Delsarte–Yudin bounds for 107 particles on the sphere S³ with the inverse-cube repulsion 1/r³

N = 107 classical particles lie on the unit sphere in ℝ⁴, and r is the chord between two. The energy E sums 1/r³ over all 5671 pairs, and E₀ is its minimum.

Bounds are rounded outwards (lower ones down, upper ones up). Gaps come from the printed bounds, and shares of the gap are rounded so that they add up.

With t = x·y = 1 − r²/2, a pair has f(t) = 1/(2 − 2t)^(3/2). The zonal polynomials of S³ are P₁ = t, P₂ = (4t² − 1)/3, P₃ = 2t³ − t, P₄ = (16t⁴ − 12t² + 1)/5, P₅ = (16t⁵ − 16t³ + 3t)/3, P₆ = (64t⁶ − 80t⁴ + 24t² − 1)/7, … By the addition theorem, each structure factor S_k = 1 + (2/107) Σ_pairs P_k(t) is a sum of squares. For h = Σ c_k P_k,
E = 5724.5 c₀ − 53.5 h(1) + Σ_pairs (f − h) + 53.5 Σ_(k≥1) c_k S_k,
so E₀ ≥ 5724.5 c₀ − 53.5 h(1) if h ≤ f and c₁, c₂, … ≥ 0.

Where should h touch f? The uniform moments are ⟨t^j⟩ = 0, 1/4, 0, 1/8, 0, 5/64, 0, 7/128, 0, … If S₁ to S_m vanished, a particle's 106 partners would have Σ t^j = 107⟨t^j⟩ − 1 = −1, 103/4, −1, 99/8, −1, 471/64, −1, 621/128, −1, … up to j = m. Rule m, the Gauss or Radau quadrature for these sums, puts w partners at each root t of a polynomial. As f's derivatives are nonnegative, its Hermite interpolant there is an h ≤ f. Each has c_k ≥ 0, and proves E₀ ≥ 53.5 Σ w f. The last column is the rule's own 1 + Σ w P_(m+1)(t), which no real configuration can make negative. The table skips some m, and its entries are calculated from the unrounded t and w.
m | polynomial | t (w) | f(t) | lower bound | S_(m+1)
1 | 106t + 1 | −0.009 (106) | 0.3486 | 1976 | −34
2 | (t + 1)(140t − 33) | −1 (21.03), 0.236 (84.97) | 0.1250, 0.5291 | 2546 | −38
3 | 136t² + 4t − 33 | −0.508 (52.43), 0.478 (53.57) | 0.1910, 0.9377 | 3223 | −20
4 | (t + 1)(198t² − 58t − 33) | −1 (7.44), −0.287 (58.5), 0.580 (40.06) | 0.1250, 0.2421, 1.300 | 3593 | −21
5 | 186t³ + 12t² − 89t − 2 | −0.714 (25.89), −0.022 (52.33), 0.672 (27.78) | 0.1576, 0.3420, 1.879 | 3968 | −13
7 | 1232t⁴ + 160t³ − 864t² − 60t + 67 | −0.816 (14.01), −0.334 (37.02), 0.264 (38.14), 0.757 (16.84) | 0.1445, 0.2295, 0.5596, 2.944 | 4356 | −8.0
8 | (t + 1)(5360t⁴ − 1184t³ − 3216t² + 444t + 201) | −1 (1.8), −0.698 (20.39), −0.201 (36.66), 0.344 (32.8), 0.776 (14.34) | 0.1250, 0.1598, 0.2686, 0.6655, 3.340 | 4443.2 | −7.1
9 | 832t⁵ + 240t⁴ − 736t³ − 144t² + 120t + 9 | −0.877 (7.91), −0.538 (24.15), −0.071 (33.52), 0.408 (27.76), 0.789 (12.65) | 0.1375, 0.1853, 0.3189, 0.7768, 3.650 | 4494.0 | −3.0
10 | (t + 1)(7104t⁵ + 400t⁴ − 5920t³ − 240t² + 888t + 15) | −1 (0.9), −0.805 (11.23), −0.457 (24.66), −0.017 (31.25), 0.430 (25.78), 0.793 (12.18) | 0.1250, 0.1458, 0.2010, 0.3448, 0.8214, 3.741 | 4505.6 | 1.4
At m = 11, the rule has a root outside (−1, 1). Rule 10 has S₁₂ = 11, S₁₃ = −1.6, S₁₄ = −3.8, S₁₅ = 0.68, S₁₆ = 1.6.

For an explicit h of degree 5, round the nodes to −0.7, −0.7, 0, 0, 0.7, 0.7 (doubled where h is tangent). Calculated unrounded and shown to 5 decimals, f's divided differences are
order 0: 0.15951, 0.15951, 0.35355, 0.35355, 2.15166, 2.15166
order 1: 0.14074, 0.27721, 0.53033, 2.56872, 10.75829
order 2: 0.19495, 0.3616, 2.91199, 11.69938
order 3: 0.23807, 1.8217, 12.55342
order 4: 1.13116, 7.66551
order 5: 4.66739
h = 0.15951 + 0.14074(t + 0.7) + 0.19495(t + 0.7)² + 0.23807(t + 0.7)²t + 1.13116(t + 0.7)²t² + 4.66739(t + 0.7)²t²(t − 0.7)
= 0.35355 + 0.53033t − 0.51839t² − 0.46532t³ + 4.39834t⁴ + 4.66739t⁵
= 0.77375 + 1.75623 P₁ + 2.08527 P₂ + 2.10104 P₃ + 1.37448 P₄ + 0.87514 P₅.
Here f − h = (t + 0.7)²t²(t − 0.7)² f⁽⁶⁾(ξ)/720 ≥ 0, h(1) = 8.9659 and E₀ ≥ 3949.

Rule 10 violates S₁₃ ≥ 0. Linear programs go further, with h ≤ f proved in interval arithmetic.
degree | k > 10 held at S_k ≈ 0 | nearest shells t (w) with w ≥ 0.01, uncertified | lower bound | next S_k ≤ −0.002 (k ≤ 30) | seconds
13 | 13 | −0.013 (31.02), 0.431 (25.67), 0.793 (12.16) | 4506.0 | S₁₄ = −5.2 | 0.07
14 | 13, 14 | 0.026 (26.79), 0.438 (24.73), 0.793 (12.05) | 4508.2 | S₁₅ = −3.9 | 0.08
15 | 13, 14, 15 | 0.096 (19), 0.448 (23.36), 0.794 (11.93) | 4510.1 | S₁₆ = −4.0 | 0.1
16 | 13, 14, 15, 16 | 0.194 (13.52), 0.461 (21.01), 0.795 (11.8) | 4512.0 | S₁₇ = −2.8 | 0.1
30 | 13, 14, 15, 16, 17, 18, 21, 22, 25, 26, 27, 28 | 0.283 (12.84), 0.479 (17.45), 0.796 (11.68) | 4513.4 | – | 0.1

The best of 1000 numerical descents has, numerically, 65 kinds of site, with t from −1 to 0.841. Its verified energy gives 4513.4 ≤ E₀ ≤ 4529.8. Relative to the upper bound, the gap is 56% at degree 1, 44% at 2, 29% at 3, 21% at 4, 12% at 5, 3.8% at 7, 1.9% at 8, 0.79% at 9, 0.53% at 10, 0.53% at 13, 0.48% at 14, 0.43% at 15, 0.39% at 16 and 0.36% at 30.

Of the remaining gap of 16.4, Σ (f − h) supplies 40.4% (all shares are uncertified, and from unrounded values). Here the trial's pairs are assigned to the relaxed optimum's nearest shell in t, for the first 7 of 12:
r | partners, relaxed | partners, trial | share of gap
0.639 | 11.7 | 11.68 | 35.8%
1.021 | 17.5 | 18.26 | 4.4%
1.197 | 12.8 | 12.34 | 0.2%
1.432 | 21.2 | 18.58 | under 0.1%
1.512 | 6.14 | 8.84 | under 0.1%
1.638 | 10.3 | 10.06 | under 0.1%
1.750 | 13.4 | 12.32 | under 0.1%
The S_k supply 59.6%, with 21.7% from those that the next table leaves out. Forbidding P_k at degree 30 adds the last column to the relative gap. A 0 means zero within the solvers' tolerance.
k | c_k | relaxed S_k | trial S_k | share of gap | loss
1 | 2.37 | 0 | 7.2×10⁻⁵ | 0.1% | 76%
2 | 3.33 | 0 | 0.0012 | 1.3% | 51%
8 | 0.817 | 0 | 0.039 | 10.5% | 3.1%
9 | 0.356 | 0 | 0.13 | 15.4% | 1.2%
10 | 0.0971 | 0 | 0.23 | 7.3% | 0.078%
11 | 0 | 4.0 | 3.7 | 0% | 0
12 | 0 | 5.0 | 4.4 | 0% | 0
13 | 0.0333 | 0 | 0.30 | 3.3% | 0.063%

No slack term can exceed the gap, so a ground state has every r ≥ 0.32 (by interval bounds on the last f − h; the trial's least is 0.564) and S₁ ≤ 16.4/(53.5c₁) ≤ 0.13, or |Σx| ≤ 3.8.